A ferromagnet with one antiferromagnetic bond on a graph of six sites and ten bonds

For spins ½, Dᵢⱼ = 1/4 − Sᵢ·Sⱼ projects a pair on its singlet. Up to which K is the polarized state, of energy 0, a ground state?
  (a) H = 3D₁₂ + D₁₃ + D₁₄ + 3D₂₅ + 3D₂₆ + D₃₅ + D₃₆ + D₄₅ + D₄₆ − K·D₃₄
  (b) H = D₁₂ + 3D₁₃ + 3D₁₄ + D₂₅ + 2D₃₄ + 3D₃₅ + 2D₃₆ + 3D₄₅ + D₄₆ − K·D₂₆
  (c) H = D₁₂ + D₁₃ + D₁₄ + D₂₆ + D₃₄ + D₃₅ + D₃₆ + D₄₅ + D₄₆ − K·D₂₅
  (d) H = 3D₁₂ + 3D₁₄ + 3D₂₅ + 3D₂₆ + 2D₃₄ + 3D₃₅ + 3D₃₆ + 3D₄₅ + 3D₄₆ − K·D₁₃

Bounds are rounded outwards (lower ones down, upper ones up).

(a) By the octopus inequality of Caputo, Liggett and Richthammer, a star of positive couplings obeys Σᵢ JᵢDₖᵢ ≥ Σ JᵢJⱼDᵢⱼ/ΣJ, summed over the pairs of its ends, just as a star of conductances equals a mesh. Remove sites 1, 5, 2 and 6 in turn:
  3D₁₂ + D₁₃ + D₁₄ ≥ (3/5)D₂₃ + (3/5)D₂₄ + (1/5)D₃₄
  3D₂₅ + D₃₅ + D₄₅ ≥ (3/5)D₂₃ + (3/5)D₂₄ + (1/5)D₃₄, making (6/5)D₂₃, (6/5)D₂₄ and (2/5)D₃₄
  (6/5)D₂₃ + (6/5)D₂₄ + 3D₂₆ ≥ (4/15)D₃₄ + (2/3)D₃₆ + (2/3)D₄₆, making (2/3)D₃₄, (5/3)D₃₆ and (5/3)D₄₆
  (5/3)D₃₆ + (5/3)D₄₆ ≥ (5/6)D₃₄, making (3/2)D₃₄
So H ≥ (3/2 − K)D₃₄, whatever the number of flipped spins.

One flipped spin with amplitudes cᵢ has 2⟨ψ|Dᵢⱼ|ψ⟩ = (cᵢ − cⱼ)². Take the network's voltages, in reverse order: c₃ = 2, c₄ = 0,
  c₆ = (c₃ + c₄)/2 = 1
  c₂ = (5c₆ + 2c₃ + 2c₄)/9 = 1
  c₅ = (3c₂ + c₃ + c₄)/5 = 1
  c₁ = (3c₂ + c₃ + c₄)/5 = 1
Then 2⟨ψ|H|ψ⟩ = 1² + 1² + 1² + 1² + 1² + 1² − 2²K = 6 − 4K. The threshold is exactly K = 3/2 = 1.5.

Subtracting the mean of c leaves this unchanged, and makes the squared norm 8 − 6²/6 = 2. At K = 2, then, the ground-state energy is at least 3/2 − 2 = −1/2 = −0.5 and at most (6 − 8)/(2·2) = −1/2 = −0.5. Numerically (uncertified) it is −0.500.

(b) Remove sites 1, 5, 3 and 4 in turn:
  D₁₂ + 3D₁₃ + 3D₁₄ ≥ (3/7)D₂₃ + (3/7)D₂₄ + (9/7)D₃₄, making (23/7)D₃₄
  D₂₅ + 3D₃₅ + 3D₄₅ ≥ (3/7)D₂₃ + (3/7)D₂₄ + (9/7)D₃₄, making (6/7)D₂₃, (6/7)D₂₄ and (32/7)D₃₄
  (6/7)D₂₃ + (32/7)D₃₄ + 2D₃₆ ≥ (48/91)D₂₄ + (3/13)D₂₆ + (16/13)D₄₆, making (18/13)D₂₄ and (29/13)D₄₆
  (18/13)D₂₄ + (29/13)D₄₆ ≥ (522/611)D₂₆, making (51/47)D₂₆
So H ≥ (51/47 − K)D₂₆.

The voltages are c₂ = 94, c₆ = 0,
  c₄ = (29c₆ + 18c₂)/47 = 36
  c₃ = (16c₄ + 7c₆ + 3c₂)/26 = 33
  c₅ = (c₂ + 3c₃ + 3c₄)/7 = 43
  c₁ = (c₂ + 3c₃ + 3c₄)/7 = 43
Then 2⟨ψ|H|ψ⟩ = 51² + 3·10² + 3·7² + 51² + 2·3² + 3·10² + 2·33² + 3·7² + 36² − 94²K = 9588 − 8836K. The threshold is exactly K = 51/47 ≈ 1.0851.

The squared norm becomes 14919 − 249²/6 = 9171/2. At K = 2, then, the ground-state energy is at least 51/47 − 2 = −43/47 ≥ −0.9149 and at most (9588 − 17672)/(2·(9171/2)) = −8084/9171 ≤ −0.8814. Numerically it is −0.889.

(c) Remove sites 1, 6, 3 and 4 in turn:
  D₁₂ + D₁₃ + D₁₄ ≥ (1/3)D₂₃ + (1/3)D₂₄ + (1/3)D₃₄, making (4/3)D₃₄
  D₂₆ + D₃₆ + D₄₆ ≥ (1/3)D₂₃ + (1/3)D₂₄ + (1/3)D₃₄, making (2/3)D₂₃, (2/3)D₂₄ and (5/3)D₃₄
  (2/3)D₂₃ + (5/3)D₃₄ + D₃₅ ≥ (1/3)D₂₄ + (1/5)D₂₅ + (1/2)D₄₅, making D₂₄ and (3/2)D₄₅
  D₂₄ + (3/2)D₄₅ ≥ (3/5)D₂₅, making (4/5)D₂₅
So H ≥ (4/5 − K)D₂₅.

The voltages are c₂ = 5, c₅ = 0,
  c₄ = (3c₅ + 2c₂)/5 = 2
  c₃ = (5c₄ + 3c₅ + 2c₂)/10 = 2
  c₆ = (c₂ + c₃ + c₄)/3 = 3
  c₁ = (c₂ + c₃ + c₄)/3 = 3
Then 2⟨ψ|H|ψ⟩ = 2² + 1² + 1² + 2² + 2² + 1² + 2² + 1² − 5²K = 20 − 25K. The threshold is exactly K = 4/5 = 0.8.

The squared norm becomes 51 − 15²/6 = 27/2. At K = 1, then, the ground-state energy is at least 4/5 − 1 = −1/5 = −0.2 and at most (20 − 25)/(2·(27/2)) = −5/27 ≤ −0.1851. Numerically it is −0.186.

(d) Remove sites 2, 4, 5 and 6 in turn:
  3D₁₂ + 3D₂₅ + 3D₂₆ ≥ D₁₅ + D₁₆ + D₅₆
  3D₁₄ + 2D₃₄ + 3D₄₅ + 3D₄₆ ≥ (6/11)D₁₃ + (9/11)D₁₅ + (9/11)D₁₆ + (6/11)D₃₅ + (6/11)D₃₆ + (9/11)D₅₆, making (20/11)D₁₅, (20/11)D₁₆, (39/11)D₃₅, (39/11)D₃₆ and (20/11)D₅₆
  (20/11)D₁₅ + (39/11)D₃₅ + (20/11)D₅₆ ≥ (780/869)D₁₃ + (400/869)D₁₆ + (780/869)D₃₆, making (114/79)D₁₃, (180/79)D₁₆ and (351/79)D₃₆
  (180/79)D₁₆ + (351/79)D₃₆ ≥ (7020/4661)D₁₃, making (174/59)D₁₃
So H ≥ (174/59 − K)D₁₃.

The voltages are c₁ = 59, c₃ = 0,
  c₆ = (39c₃ + 20c₁)/59 = 20
  c₅ = (39c₃ + 20c₁ + 20c₆)/79 = 20
  c₄ = (3c₁ + 2c₃ + 3c₅ + 3c₆)/11 = 27
  c₂ = (c₁ + c₅ + c₆)/3 = 33
Then 2⟨ψ|H|ψ⟩ = 3·26² + 3·32² + 3·13² + 3·13² + 2·27² + 3·20² + 3·20² + 3·7² + 3·7² − 59²K = 10266 − 3481K. The threshold is exactly K = 174/59 ≈ 2.9492.

The squared norm becomes 6099 − 159²/6 = 3771/2. At K = 3, then, the ground-state energy is at least 174/59 − 3 = −3/59 ≥ −0.0509 and at most (10266 − 10443)/(2·(3771/2)) = −59/1257 ≤ −0.0469. Numerically it is −0.047.